Temple and Schur bounds for Fe₃ as a sulfide-bridged triangle

All 3 sites are Fe²⁺ (s = 2). H = Σ J Sᵢ·Sⱼ over 3 bonds (model values, cm⁻¹):
J = 120 on 1–2
J = 100 on 2–3
J = 40 on 1–3
Bound E(S), the lowest energy of total spin S, and find the ground state's spin.

Bounds are rounded outwards (lower ones down, upper ones up), and the squared elements w and the terms of Schur's sum are rounded up. Errors and differences come from the printed numbers.

With S(…) summing spins, H is H₀ = 40 S₁·S₃ + 100 S(1,3)·S₂ plus V = 20 S₁·S₂. If S(1,3) has spin a, H₀ has Kambe's levels ε = −30 a(a+1) + 50 S(S+1) − 540. Also 20 S₁·S₂ ≥ −20×2×(2 + 1) = −120.

By Weyl, a sector's nth level is at least its nth ε − 120; ρ is this bound for n = 2. Its first Kambe state has ⟨H⟩ = η ≥ E, where each bond of V adds J × projection factors × the dot product of the groups it joins. V's squared elements w to other states follow from 6j symbols, and only nonzero ones are listed. Temple gives E ≥ η − Σw/(ρ − η) if η < ρ. The Schur complement gives E ≥ L if L < ρ and Σ w/(ε − 120 − L) ≤ η − L.

S = 2, 5 multiplets: a = 4 at ε = −840, 3 at −600, 2 at −420, 1 at −300, …
  η = −840 + 20×(1/2)×(−10) = −940, and ρ = −720.
  To a = 3 at −600: w = 20²×9/7 < 514.3
  Temple: E ≥ −940 − 514.3/220 ≥ −942.34.
  Schur: L = −942.32 works, as 514.3/222.32 ≤ 2.314 ≤ 2.32.

S = 1, 3 multiplets: a = 3 at ε = −800, 2 at −620, 1 at −500.
  η = −800 + 20×(1/2)×(−8) = −880, and ρ = −740.
  To a = 2 at −620: w = 20²×8/5 = 640
  Temple: E ≥ −880 − 640/140 ≥ −884.58.
  Schur: L = −884.44 works, as 640/144.44 ≤ 4.431 ≤ 4.44.

Diagonalization certifies −941.84684 ≤ E(2) ≤ −941.84683. Errors from that upper end, relative to η − E ≈ −940 + 941.84683 = 1.84683, with Schur and Ritz keeping the lowest Kambe states exactly:
  Weyl: ≥ −960 (983%)
  Temple: ≥ −942.34 (27%)
  1 state: ≥ −942.32 (26%), ≤ −940 (100%)
  2 states: ≥ −941.8516 (0.26%), ≤ −941.824 (1.2%)
  3 states: ≥ −941.84688 (<0.01%), ≤ −941.84662 (0.011%)
Second-order perturbation theory, −940 − 514.3/240 ≈ −942.14, is too low by 16% of η − E.

For other spins Weyl gives E(0) ≥ −840 from a = 2, E(3) ≥ −660 from a = 4, E(4) ≥ −260 from a = 4, and no less for the rest. So S = 2 is lowest, by between −884.44 + 941.84683 = 57.40683 and −880 + 941.84684 = 61.84684 cm⁻¹.